Band minimum with Rashba spin–orbit coupling, in a hexagonal lattice with plane group p6

A spin-½ particle in the infinite plane has H = p² + p₁σy − p₂σx + V, where p₁ and p₂ are the components of −i∇ along ∇x and across it (on the side of ∇y), and

V = 0.5 C₁ + 0.3 C₂
C₁ = cos 2x + cos 2y + cos(2x − 2y)
C₂ = cos(3x − 2y) + cos(2x + y) + cos(x − 3y)

The coordinates are the phases bᵢ·r of the cell's reciprocal basis, so ∇² = ∂x² + ∂x∂y + ∂y², with energies in units of ħ²b₁²/2m. Reciprocal vectors G = (h, j) have integer entries, and |G|² = h² + hj + j². Bound its least energy E₁ over all Bloch vectors.

Bounds are rounded outwards (lower ones down, upper ones up), and squared distances are rounded up. Percentages come from the printed numbers.

Term by term V ≥ −(0.5×3 + 0.3×3) = −2.4, and subdividing the cell proves V ≥ v = −1.21. First bound E₀, the least energy of p² + V, whose eigenfunction is positive and so fully symmetric.

function | t = p² | mean square
f₁ = 1 | 0 | 1
f₂ = cos x + cos y + cos(x − y) | 1 | 3/2
f₃ = cos(2x − y) + cos(x − 2y) + cos(x + y) | 3 | 3/2
f₄ = cos 2x + cos 2y + cos(2x − 2y) | 4 | 3/2
f₅ = cos(3x − 2y) + cos(2x + y) + cos(x − 3y) | 7 | 3/2
f₆ = cos 3x + cos 3y + cos(3x − 3y) | 9 | 3/2
f₇ = cos(4x − 2y) + cos(2x − 4y) + cos(2x + 2y) | 12 | 3/2
f₈ = cos(4x − y) + cos(3x − 4y) + cos(x + 3y) | 13 | 3/2
f₉ = cos 4x + cos 4y + cos(4x − 4y) | 16 | 3/2
f₁₀ = cos(5x − 2y) + cos(3x − 5y) + cos(2x + 3y) | 19 | 3/2
f₁₁ = cos(5x − 4y) + cos(4x + y) + cos(x − 5y) | 21 | 3/2

C₁f₁ = f₄
C₂f₁ = f₅
Vf₁ = 0.5 f₄ + 0.3 f₅
C₁f₄ = (3/2) f₁ + f₄ + f₇ + (1/2) f₉
C₂f₄ = (1/2) f₂ + (1/2) f₃ + (1/2) f₆ + (1/2) f₈ + (1/2) f₁₀ + (1/2) f₁₁
Vf₄ = 0.75 f₁ + 0.15 f₂ + 0.15 f₃ + 0.5 f₄ + 0.15 f₆ + 0.5 f₇ + 0.15 f₈ + 0.25 f₉ + 0.15 f₁₀ + 0.15 f₁₁

Orthogonal to f₁ and f₄, p² + V ≥ t + v ≥ 1 − 1.21 = −0.21. So E = −0.219 is a lower bound if the Schur complement of p² + V − E on f₁ and f₄ is nonnegative. Each other function lowers that by at most the product of its couplings over t + v − E, which leaves [[a, b], [b, c]], with
a = 0.219 − 0.135/6.009 ≥ 0.1965
c = 7.0785 − 0.03375/0.009 − 0.03375/2.009 − 0.03375/8.009 − 0.375/11.009 − 0.03375/12.009 − 0.09375/15.009 − 0.03375/18.009 − 0.03375/20.009 ≥ 3.2608
b = 0.75
As a > 0 and ac ≥ b², E₀ ≥ −0.219. From above, f₁ + u f₄ has energy (1.5 u + 6.75 u²)/(1 + 1.5 u²), and u = −0.11 gives E₀ ≤ −0.081. More functions give −0.1013 ≤ E₀ ≤ −0.1012.

Without V the least energy is min [p² − |p|] = −0.25, so E₁ ≥ −1.460. Multiplying the minimizing spinor plane wave by that eigenfunction gives E₁ ≤ E₀ − 0.25 ≤ −0.351. Completing squares, H = (p₁ + 0.5σy)² + (p₂ − 0.5σx)² − 0.5 + V. A gauge field, even a matrix one, can't bring the kinetic energy below that of the spinor's modulus, so this diamagnetic inequality gives E₁ ≥ E₀ − 0.5 ≥ −0.602. Or give a share s of p² to the spin terms and the rest to V, and add the two parts' least energies. These rows include the best of s = 0.1, 0.2, …, 0.9:

s | spin part ≥ | lattice part ≥ | E₁ ≥
0.5 | −0.500 | −0.182 | −0.682
0.7 | −0.358 | −0.264 | −0.622
0.9 | −0.278 | −0.503 | −0.781

V's symmetries, with the spin turned to match, and time reversal leave 1/6 of the zone, a triangle with corners Γ = (0, 0), K′ = (2/3, −1/3) and K = (1/3, 1/3). Keep 218 spinor waves, and use H ≥ p² − |p| − 1.21 on the rest, with |p| ≥ |G| − max |k|, in a Schur complement at energy 0.4, to get a lower matrix. Cut the domain into cells, and let μ be the lower matrix's least eigenvalue at k, which is at most the lowest band there. For any point c, μ − |k − c|² is concave in k, so its least value at the corners bounds the whole cell. With rounded entries, eight triangles give E₁ ≥ −0.386:

corners | μ there | c | squared distance to c | least difference
Γ, (1/3, −1/6), (1/6, 1/6) | −0.154, −0.321, −0.321 | (0.25, 0) | 0.063, 0.021, 0.021 | −0.342
(1/6, 1/6), (1/3, −1/6), (1/3, 1/12) | −0.321, −0.321, −0.350 | (0.33, 0.02) | 0.025, 0.035, 0.005 | −0.356
(1/6, 1/6), (1/3, 1/12), K | −0.321, −0.350, −0.363 | (0.33, 0.23) | 0.042, 0.022, 0.012 | −0.375
(1/3, −1/6), (1/2, −1/4), (1/2, 0) | −0.321, −0.360, −0.364 | (0.5, −0.12) | 0.038, 0.017, 0.015 | −0.379
(1/3, −1/6), (1/2, 0), (1/3, 1/12) | −0.321, −0.364, −0.350 | (0.46, −0.04) | 0.049, 0.005, 0.016 | −0.370
(1/3, 1/12), (5/12, 1/6), K | −0.350, −0.365, −0.363 | (0.33, 0.23) | 0.022, 0.007, 0.012 | −0.375
(1/3, 1/12), (1/2, 0), (5/12, 1/6) | −0.350, −0.364, −0.365 | (0.46, 0.09) | 0.017, 0.007, 0.005 | −0.371
(1/2, −1/4), K′, (1/2, 0) | −0.360, −0.363, −0.364 | (0.58, −0.16) | 0.022, 0.023, 0.020 | −0.386

Ritz's value at (19/32, −13/64), found by the bisection below, gives E₁ ≤ −0.365061. The slack is the distance to the best upper bound, as a share of E₀ − E₁ ≈ 0.264. Now bisect the worst cell repeatedly, each half keeping its parent's bound if that is better. Here the corner values and distances aren't rounded.

method | E₁ ≥ | slack | time
diamagnetic | −0.602 | 90% | –
sharing, s = 0.7 | −0.622 | 97% | –
one triangle | −0.446 | 31% | 55 ms
eight triangles | −0.384 | 7.2% | 0.6 s
30 triangles | −0.3667 | 0.62% | 2.3 s
120 triangles | −0.365100 | 0.015% | 9.1 s

So −0.365100 ≤ E₁ ≤ −0.365061. At Γ the band is at least −0.154, so the minimum isn't there. The spin terms gain between 1.05 and 1.06 times what they do without V. At other couplings:

spin–orbit terms times | E₀ − E₁ | without V | a near-best k
0.5 | [0.065, 0.066] | 0.063 | (0.25, 0)
1 | [0.263, 0.264] | 0.250 | (0.59, −0.20)
1.5 | [0.611, 0.612] | 0.563 | (0.49, −0.04)